Bounds from concavity in the t–J model on a chain with four-rings, hexagons and four sites per cell at n = 3/8

Spin-½ electrons move on an infinite one-dimensional lattice with sites A, B, C and D in each cell, and the operators c are projected so that no site is doubly occupied. Each cell's bonds, with the far end's cell offset in brackets, are of two types:
  α: A–C, A–D, B–C, B–D
  β: C–D(1), D–C(1)
Coordination numbers are 2 for A and B, and 4 for C and D.

  H = Σ_bonds [−t T_ij + J(S_i·S_j − (1/4) n_i n_j)],

with T_ij = Σ_σ (c†_iσ c_jσ + h.c.), n_i = n_i↑ + n_i↓ and S_i the spin at i. Here t = 1 and J = 0.2. There are n = 3/8 electrons per site, or 3/2 per cell, and e is the ground-state energy per site. What do energy bounds at other values of J prove about w = ⟨∂H/∂J⟩ per site, in any ground state at J = 0.2?

Bounds on e and w are rounded outwards (lower ones down, upper ones up). Gaps come from the printed numbers.

Here w = ⟨S_i·S_j on α bonds⟩ − 0.25⟨n_i n_j on α bonds⟩ + 0.5⟨S_i·S_j on β bonds⟩ − 0.125⟨n_i n_j on β bonds⟩, averaged over equivalent terms. The ground state at J = 0.2 is a trial state at any other J, so e(J) ≤ e(0.2) + (J − 0.2)w. A lower bound at a larger J therefore limits w from below, and one at a smaller J from above.

Lower bounds come from Anderson's argument. In a symmetry-averaged state equivalent terms have equal means, so one cell of H − μ Σ n_i has the same mean as any cluster operator h with the same total coefficient for each type of term. That mean is at least the lowest level of h over all particle numbers. The equivalent sites are A ~ B and C ~ D. The coefficients are optimized on the sites A0 B0 C0 D0 C1, and then on A0 B0 C0 D0 A1 B1 C1 D1 C2 D2, there with T_ij and S_i·S_j allowed on further pairs, in 4 s a point. Sites are named by position, so B1 is site B of cell 1. Upper bounds are from matrix-product states of bond dimension up to 56. The gap between the two is given relative to the energy that the upper bound gains over uncorrelated sites, filled at random.

At J = 0.2, with sites numbered from 1 as listed, the coefficients on five sites, at μ = −1.08, round to
  h = −0.62(T_13 + T_23)/2 − 3.38(T_14 + T_24)/2 − 2 T_45 + 0.74(S_1·S_3 + S_2·S_3)/2 + 0.06(S_1·S_4 + S_2·S_4)/2 + 0.4 S_4·S_5 − 0.55(n_1 n_3 + n_2 n_3)/2 + 0.35(n_1 n_4 + n_2 n_4)/2 − 0.1 n_4 n_5 + 2.16(n_1 + n_2)/2 + 0.53 n_3 + 1.25 n_4 + 0.38 n_5.
With 0, 1, 2, … electrons the lowest levels are about 0.00, −2.145, −2.148, −1.64, −0.62, 3.35. The proved minimum gives e ≥ [−2.1482 − 1.08 × 1.5]/4 ≥ −0.9421.

At J = 0.4, the coefficients on five sites, at μ = −1.3, round to
  h = −0.74(T_13 + T_23)/2 − 3.26(T_14 + T_24)/2 − 2 T_45 + 1.1(S_1·S_3 + S_2·S_3)/2 + 0.5(S_1·S_4 + S_2·S_4)/2 + 0.8 S_4·S_5 − 0.61(n_1 n_3 + n_2 n_3)/2 + 0.21(n_1 n_4 + n_2 n_4)/2 − 0.2 n_4 n_5 + 2.6(n_1 + n_2)/2 + 0.63 n_3 + 1.42 n_4 + 0.55 n_5.
The levels are about 0.00, −1.914, −1.914, −1.32, −0.23, 3.41. The proved minimum gives e ≥ [−1.9142 − 1.3 × 1.5]/4 ≥ −0.9661.

The table's other lower bounds, including all those on 10 sites, come from separate certificates that are not shown. Unless stated otherwise, what follows uses the better lower bound in each row.
J | lower bound, 5 sites | lower bound, 10 sites | upper bound | uncorrelated sites | gap
0 | −0.9192 | −0.7526 | – | – | –
0.05 | −0.9247 | −0.7562 | – | – | –
0.1 | −0.9304 | −0.7602 | −0.7310 | −0.0053 | 4.0%
0.15 | −0.9362 | −0.7644 | – | – | –
0.2 | −0.9421 | −0.7686 | −0.7389 | −0.0105 | 4.1%
0.3 | −0.9539 | −0.7772 | – | – | –
0.4 | −0.9661 | −0.7862 | −0.7553 | −0.0211 | 4.2%
0.6 | −0.9912 | −0.8052 | – | – | –
0.8 | −1.0174 | −0.8260 | – | – | –

The chords from J = 0.2 are:
  to 0: w ≤ (−0.7389 + 0.7526)/0.2 ≤ 0.069
  to 0.05: w ≤ (−0.7389 + 0.7562)/0.15 ≤ 0.116
  to 0.1: w ≤ (−0.7389 + 0.7602)/0.1 ≤ 0.213
  to 0.15: w ≤ (−0.7389 + 0.7644)/0.05 ≤ 0.510
  to 0.3: w ≥ (−0.7772 + 0.7389)/0.1 ≥ −0.383
  to 0.4: w ≥ (−0.7862 + 0.7389)/0.2 ≥ −0.237
  to 0.6: w ≥ (−0.8052 + 0.7389)/0.4 ≥ −0.166
  to 0.8: w ≥ (−0.8260 + 0.7389)/0.6 ≥ −0.146
So −0.146 ≤ w ≤ 0.069, from J = 0.8 and 0. The trial state has −0.080 (uncertified). With five sites the range is −0.465 to 0.902. The short chord to 0.3 is not the best, and over so small a step the gap 0.0297 amounts to 0.30 in w.

At J = 0.1 the best chords go to 0.8 and 0: w ≥ (−0.8260 + 0.7310)/0.7 ≥ −0.136 and w ≤ (−0.7310 + 0.7526)/0.1 ≤ 0.216, against −0.077 in the trial state.
At J = 0.4 the best chords go to 0.8 and 0: w ≥ (−0.8260 + 0.7553)/0.4 ≥ −0.177 and w ≤ (−0.7553 + 0.7526)/0.4 ≤ −0.006, against −0.085 in the trial state.
These two ranges overlap, so they do not prove that w changes at all. Concavity also fills in the table: e(0.25) is at least the average of −0.7686 and −0.7772, so at least −0.7729, and at most −0.7389 + 0.05 × (0.069) ≤ −0.7354.